Sum-rule bounds on the π polarizability of 2-fluoropyridine

2-Fluoropyridine, C₅H₄FN, is the planar ring N–C(F)–CH–CH–CH–CH, numbered 1 to 6 in that order, with F7 on C2. The ring atoms lie on a circle in the yz plane, with z pointing from its centre to N1 and numbers increasing from +z towards +y, and outside bonds are radial. It has N1–C2 = 1.31, C2–C3 = 1.40, C3–C4 = 1.40, C4–C5 = 1.40, C5–C6 = 1.40, C6–N1 = 1.33, C2–F7 = 1.33 and C–H = 1.09 Å. Ĥ is the Coulomb Hamiltonian of 8 π electrons (42 more are frozen) in 7 orbitals: π₁² π₂² π₃² π₄² of Hartree–Fock (RHF) in cc-pVDZ, and the 3 virtual π combinations closest to the STO-3G space. Its rounded integrals define a finite-basis problem, not the continuum one. Energies are in Eh, with totals counted from E(RHF) = −345.575 Eh. The Fock levels are π₁ −0.704 (81% on F7), π₂ −0.544 (27% on N1), π₃ −0.395 (36% on C4), π₄ −0.351 (29% on C5), π₅ 0.200 (34% on C4), π₆ 0.215 (34% on C2) and π₇ 0.436. Percentages are uncertified weights of orbitals on atoms and, below, of vectors in excitations i → a of the RHF determinant (only the largest are listed).

ψ is the lowest of 490 ¹A′ states (in Cs). An excited state n, at ω above it, has strength s = |⟨n|Y|ψ⟩|², where Y sums the electrons' coordinates. Bound α_yy = 2Σs/ω, and likewise α_zz, in atomic units, from the sums m_k = Σsωᵏ, which are expectation values in ψ, and a sharp floor under ω. Bounds are rounded outwards. Widths are taken from the printed bounds; other table entries, intermediate steps and diagnostics use unrounded values.

Y takes ψ into 489 excited ¹A′ states, as 42% π₄ → π₅, 33% π₃ → π₆ and 7.2% π₄ → π₆. The lowest (45% π₄ → π₅) has ω ≥ Δ = 0.242. Both ψ and Δ come from an untimed diagonalization, and are then verified. The sums are m₀ = 4.62316, m₁ = 2.02975, m₂ = 0.920700 and m₃ = 0.441805. Putting every ω at Δ gives Unsöld's α_yy ≤ 2m₀/Δ = 9.2463/0.242 ≈ 38.3. The mean is a₁ = m₁/m₀ = 0.43904, so by convexity α_yy ≥ 9.2463/0.43904 ≈ 21.0. With the variance b₁² = m₂/m₀ − a₁² ≈ 0.00639, the worst case is a 2×2 matrix with elements a₁, b₁ and a* that has one level at Δ. That needs a* = 0.242 + 0.00639/(0.43904 − 0.242) ≈ 0.2744, so α_yy ≤ 9.2463/(0.43904 − 0.00639/0.2744) ≈ 22.3. From m₃ the true element is a₂ ≈ 0.8323, and 9.2463/(0.43904 − 0.00639/0.8323) ≈ 21.43 is a lower bound again. In general the sums through m_2k fix k Lanczos steps, and α_yy = 2m₀/(a₁ − b₁²/(a₂ − b₂²/…)). As the derivatives of 1/ω alternate in sign, this is too low when cut off after a_k (Gauss), and too high when closed by the a* that puts a pole at Δ (Radau):
k | a_k | b_k | a* | α_yy ≥ | ≤ | width/middle
1 | 0.4390 | 0.07996 | 0.2744 | 21.0 | 22.3 | 6.0%
2 | 0.8323 | 0.3013 | 0.4047 | 21.43 | 21.58 | 0.70%
3 | 0.8185 | 0.5651 | 1.014 | 21.494 | 21.542 | 0.22%
4 | 1.377 | 0.5635 | 1.117 | 21.522 | 21.536 | 0.065%
5 | 1.597 | 0.6245 | 1.054 | 21.5307 | 21.5341 | 0.016%

The 5 steps take 1 ms. At k = 2, Gauss puts the rounded strengths 4.453 at 0.423 and 0.170 at 0.848, and Radau 0.166 at 0.242, 4.383 at 0.437 and 0.074 at 0.997. The uncertified spectrum's main lines are 0.231 at 0.378 (25% π₄ → π₆), 2.03 at 0.433 (50% π₃ → π₅) and 2.01 at 0.436 (40% π₃ → π₆). Radau's pole at Δ gives 6.3% of its bound, and the real level 3.6% of α_yy. The upper side has 31% of the unrounded slack. The oscillator strengths sum to 2m₁ = 4.06, against 8 active electrons.

Z takes ψ into 489 excited ¹A′ states, as 43% π₄ → π₆, 36% π₃ → π₅ and 6.1% π₄ → π₅. The lowest (45% π₄ → π₅) has ω ≥ Δ = 0.242. Here m₀ = 4.295, so α_zz ≤ 8.590/0.242 ≈ 35.5, and then:
k | a_k | b_k | a* | α_zz ≥ | ≤ | width/middle
1 | 0.4447 | 0.07349 | 0.2686 | 19.31 | 20.24 | 4.7%
2 | 0.8794 | 0.2402 | 0.3365 | 19.587 | 19.655 | 0.35%
3 | 1.090 | 0.5099 | 0.5869 | 19.605 | 19.619 | 0.071%

By each table's last row, the difference α_yy − α_zz lies in [1.9117, 1.9291], and its sign is settled at k = 1. At a frequency ν < 0.242, 2/ω becomes 1/(ω − ν) + 1/(ω + ν). At k = 5, the ν² coefficient of α_yy lies in [124.19, 124.84], and α_yy(ν) in:
ν | k = 1 | k = 2 | k = 5
0.073 | [21.6, 23.2] | [22.08, 22.30] | [22.2164, 22.2244]
0.15 | [23.8, 27.6] | [24.46, 25.12] | [24.824, 24.886]
0.22 | [28.1, 52.7] | [29.2, 35.0] | [30.9, 32.8]